Delsarte–Yudin bounds for 23 pure states on ℂP⁴ with the frame potential (1 − r²)³

N = 23 pure states of a system with 5 levels act as classical particles. Unit vectors x and y have the distance r = √(1 − |⟨x,y⟩|²). The energy E sums (1 − r²)³ over all 253 pairs, and E₀ is its minimum.

Bounds are rounded outwards (lower ones down, upper ones up). Gaps come from the printed bounds.

With t = |⟨x,y⟩|², a pair has f(t) = t³. The zonal polynomials of ℂP⁴ are P₁ = (5t − 1)/4, P₂ = (21t² − 12t + 1)/10, P₃ = (84t³ − 84t² + 21t − 1)/20, P₄ = (330t⁴ − 480t³ + 216t² − 32t + 1)/35, … By the addition theorem, each structure factor S_k = 1 + (2/23) Σ_pairs P_k(t) is a sum of squares. For h = Σ c_k P_k,
E = 264.5 c₀ − 11.5 h(1) + Σ_pairs (f − h) + 11.5 Σ_(k≥1) c_k S_k,
so E₀ ≥ 264.5 c₀ − 11.5 h(1) if h ≤ f and c₁, c₂, … ≥ 0.

Where should h touch f? The uniform moments are ⟨t^j⟩ = 1/5, 1/15, … If S₁ to S_m vanished, a particle's 22 partners would have Σ t^j = 23⟨t^j⟩ − 1 = 18/5, 8/15, … up to j = m. Rule m, the Gauss or Radau quadrature for these sums, puts w partners at each root t of a polynomial. As f's derivatives are nonnegative, its Hermite interpolant there is an h ≤ f. Each has c_k ≥ 0, and proves E₀ ≥ 11.5 Σ w f. The last column is the rule's own 1 + Σ w P_(m+1)(t), which no real configuration can make negative. All entries are calculated from the unrounded t and w.
m | polynomial | t (w) | f(t) | lower bound | S_(m+1)
1 | 55t − 9 | 0.164 (22) | 0.004382 | 1.1085 | 0.12
At m = 2 the rule needs w = −2.3 at t = 0. Rule 1 has S₃ = 1.6, S₄ = 0.80, S₅ = 0.97, S₆ = 1.1, S₇ = 0.93, and nothing negative up to k = 12, so by duality those degrees add nothing.

The tangent at t = 0.16 is, to 6 decimals,
h = 0.004096 + 0.0768(t − 0.16)
= −0.008192 + 0.0768t
= 0.007168 + 0.06144 P₁.
Here f − h = (t − 0.16)² f⁽²⁾(ξ)/2 ≥ 0, h(1) = 0.068608 and E₀ ≥ 1.106.

The best of 1000 numerical descents has, numerically, 23 inequivalent sites, with t from 0.118 to 0.188. Its verified energy gives 1.1085 ≤ E₀ ≤ 1.1446. Relative to the upper bound, the gap is 3.2% at degree 1.

Of the remaining gap of 0.0361, Σ (f − h) supplies 45.5% (all shares are uncertified, and from unrounded values). Here the trial's pairs are assigned to the relaxed optimum's nearest shell in t:
r | partners, relaxed | partners, trial | share of gap
0.915 | 22.0 | 22 | 45.5%
The S_k supply 54.5%. Forbidding P_k at degree 1 adds the last column to the relative gap. A 0 means zero within the solvers' tolerance.
k | c_k | relaxed S_k | trial S_k | share of gap | loss
1 | 0.0643 | 0 | 0.027 | 54.5% | 97%

No slack term can exceed the gap, so a ground state has every r ≥ 0.78 (by interval bounds on the last f − h; the trial's least is 0.901) and S₁ ≤ 0.0361/(11.5c₁) ≤ 0.049.